Slicing a valley into transverse oscillators

A particle in two dimensions has H = −∇² + V with V = 2x⁴ − 4x² + (3x² + 1/2)²y² (ħ²/2m = 1). E₀ is its lowest energy. Bound E₀ from below by solving for y at fixed x, and from above by a trial state.

Bounds are rounded outwards (lower ones down, upper ones up). Gaps and percentages come from the rounded numbers as printed.

At fixed x the y oscillator has energy at least 3x² + 1/2. So E₀ is at least the lowest level of a particle on the line, for which now V = 2x⁴ − x² + 1/2. Its ground state is even, so work on x > 0. For real W(x), integrating ‖ψ′ + Wψ‖² by parts gives H = A†A + U, with A = d/dx + W and U = V + W′ − W² (W(0) = 0 leaves no boundary term). As A†A ≥ 0, E₀ ≥ inf U, and a number lies under U if the difference can be written with no negative term.

With W = ax, U = 2x⁴ − (a² + 1)x² + a + 1/2, and inf U is largest near a = 0.999. For W = x,
  W′ = 1 and W² = x²
  U = 2x⁴ − 2x² + 3/2
  U − 1 = 2x⁴ − 2x² + 1/2 = 2(x² − 1/2)² ≥ 0
so E₀ ≥ 1.

With W = bx² + ax, U = (2 − b²)x⁴ − 2abx³ − (a² + 1)x² + 2bx + a + 1/2, and inf U is largest near a = 0.853 and b = 0.617. For W = 4x²/5 + 4x/5,
  W′ = 8x/5 + 4/5 and W² = 16x⁴/25 + 32x³/25 + 16x²/25
  U = 34x⁴/25 − 32x³/25 − 41x²/25 + 8x/5 + 13/10
  U − 13/10 = 34x⁴/25 − 32x³/25 − 41x²/25 + 8x/5 = x(x − 1)²(34x/25 + 27/20) + (9/100)x(x − 5/3)² ≥ 0
so E₀ ≥ 13/10 = 1.3.

Upper bound, in the plane. Under ψ², let x and y be independent Gaussians with variances α and β, and means 0. The Gaussian has ⟨H⟩ = 1/(4α) + 1/(4β) + 6α² − 4α + β(27α² + 3α + 1/4), and α = 1/4 and β = 1/4 give E₀ ≤ 1 + 1 − 5/8 + 43/64 = 131/64 < 2.05.

So 1.30 ≤ E₀ ≤ 2.05, a gap of 20% of the zero-point energy (3.71). Numerically (uncertified) E₀ ≈ 1.713. On the same scale the lower bounds 1.00 and 1.30 miss it by 19% and 11%, and the upper by 9.1%. The problem on the line has its level near 1.530, so slicing causes 44% of the best lower bound's miss.